Bound states of a network with seven attractive vertices and four leads

The wires are AB, BC, CD, CE, DF, DG, EH, FH, GI, IJ of length 1. Half-infinite leads start at B, F (two of them) and H. A continuous ψ has the energy ∫ψ′² + Σαψ(vertex)², with α = −3/2 at C and E; α = −1 at D, G, I and J; α = −1/2 at A; α = 0 at B, F and H. Count the levels λ = −κ² below the continuum, and bound them.

Bounds on λ and κ are rounded outwards (lower ones down, upper ones up), and for the supersolution κ coth κℓ is rounded down and κ/sinh κℓ up. Percentages and factors come from the printed bounds, and are rounded up.

For given vertex values, named after the vertices, the least energy is approached with ψ linear on the wires and nearly constant on the leads:

A²/2 + 2B² + 3C²/2 + 2D² + E²/2 + 2F² + G² + 2H² + I² − 2AB − 2BC − 2CD − 2CE − 2DF − 2DG − 2EH − 2FH − 2GI − 2IJ
= (1/2)(A − 2B)² + (1/2)(E − 2C − 2H)² + 2(F − D/2 − H/2)² + (G − D − I)² − (1/2)(H + 4C + D)² + (15/2)(C − 2B/15 + 2D/15)² − (2/15)(B − D)² + (D − I)² − (I + J)² + J².

With three negative squares, there are exactly three negative levels.

Cutting every wire at its midpoint lowers all levels, and forcing ψ = 0 at a vertex's neighbours raises the lowest. Either way, each attractive vertex is left at the centre of a star, whose κ solves one equation.

vertex | cut star | pinned star
A | κ[tanh(κ/2)] = 1/2, κ ≤ 1.044 | unbound: Σ1/ℓ = 1 ≥ 1/2
C | κ[3 tanh(κ/2)] = 3/2, κ ≤ 1.044 | unbound: Σ1/ℓ = 3 ≥ 3/2
D | κ[3 tanh(κ/2)] = 1, κ ≤ 0.84 | unbound: Σ1/ℓ = 3 ≥ 1
E | κ[2 tanh(κ/2)] = 3/2, κ ≤ 1.307 | unbound: Σ1/ℓ = 2 ≥ 3/2
G, I | κ[2 tanh(κ/2)] = 1, κ ≤ 1.044 | unbound: Σ1/ℓ = 2 ≥ 1
J | κ[tanh(κ/2)] = 1, κ ≤ 1.544 | unbound: Σ1/ℓ = 1 ≥ 1

So λ₁ ≥ −2.39. No pinned star binds, though the network does.

For given vertex values, the least energy plus κ²∫ψ² is a quadratic form. Its matrix Q has the diagonal α + κ×(leads) + Σκ coth κℓ and the off-diagonals −κ/sinh κℓ. At κ = 1.2, (κ coth κℓ, κ/sinh κℓ) is (1.439, 0.795) for ℓ = 1. Rounded down and applied to (1, 1, 3, 5, 3, 1, 14, 1, 28, 51), Q gives

A: 0.939×1 − 0.795×1 = 0.144
B: 4.078×1 − 0.795×(1 + 3) = 0.898
C: 2.817×3 − 0.795×(1 + 5 + 3) = 1.296
D: 3.317×5 − 0.795×(3 + 1 + 14) = 2.275
E: 1.378×3 − 0.795×(3 + 1) = 0.954
F: 5.278×1 − 0.795×(5 + 1) = 0.508
G: 1.878×14 − 0.795×(5 + 28) = 0.057
H: 4.078×1 − 0.795×(3 + 1) = 0.898
I: 1.878×28 − 0.795×(14 + 51) = 0.909
J: 0.439×51 − 0.795×28 = 0.129

Such a positive vector with no negative row (a supersolution) makes Q positive semidefinite, so λ₁ ≥ −1.44. In general Q has one negative pivot for each level below −κ². Take the pivots from A to J.

At κ = 1.189 they are 0.932, 3.37, 2.61, 3.05, 1.10, 5.03, 1.64, 3.33, 1.48, 0.00038, and at 1.188 the negative one is J's −0.0012, so −1.4138 ≤ λ₁ ≤ −1.4113.
At κ = 0.808 they are 0.709, 2.09, 1.74, 2.16, 0.353, 3.55, 0.873, −0.142, 3.95, 0.0039, and at 0.807 the negative ones are H's −0.18 and J's −0.035, so −0.6529 ≤ λ₂ ≤ −0.6512.
At κ = 0.0912 they are 0.503, 0.113, −7.30, 2.14, 0.634, 1.72, 0.405, −0.00034, 386, 0.00018, and at 0.0911 the negative ones are C's −7.3, H's −0.0013 and J's −0.0074, so −0.008318 ≤ λ₃ ≤ −0.008299.

Against those upper bounds, κ² of the deepest cut stars overstates the binding energies by at most 69%, a factor of 2.7 and a factor of 132, and the supersolution, with κ set just above the numerical ground state's, overstates the first by at most 2.1%.

With R the inverse of the zero-energy form's matrix, changing one α by −1/Rᵥᵥ makes that form singular, and a level passes through zero.

vertex | α | Rᵥᵥ | the count becomes
A | −1/2 | −24 | 2 for α ≥ −11/24 ≈ −0.458
B | 0 | −13/2 | 2 for α ≥ 2/13 ≈ 0.154
C | −3/2 | 0 | 3 for every α
D | −1 | 1 | 4 for α < −2
E | −3/2 | −2 | 2 for α ≥ −1
F | 0 | 0 | 3 for every α
G | −1 | 2 | 4 for α < −3/2
H | 0 | −1 | 2 for α ≥ 1
I | −1 | 0 | 3 for every α
J | −1 | 1 | 4 for α < −2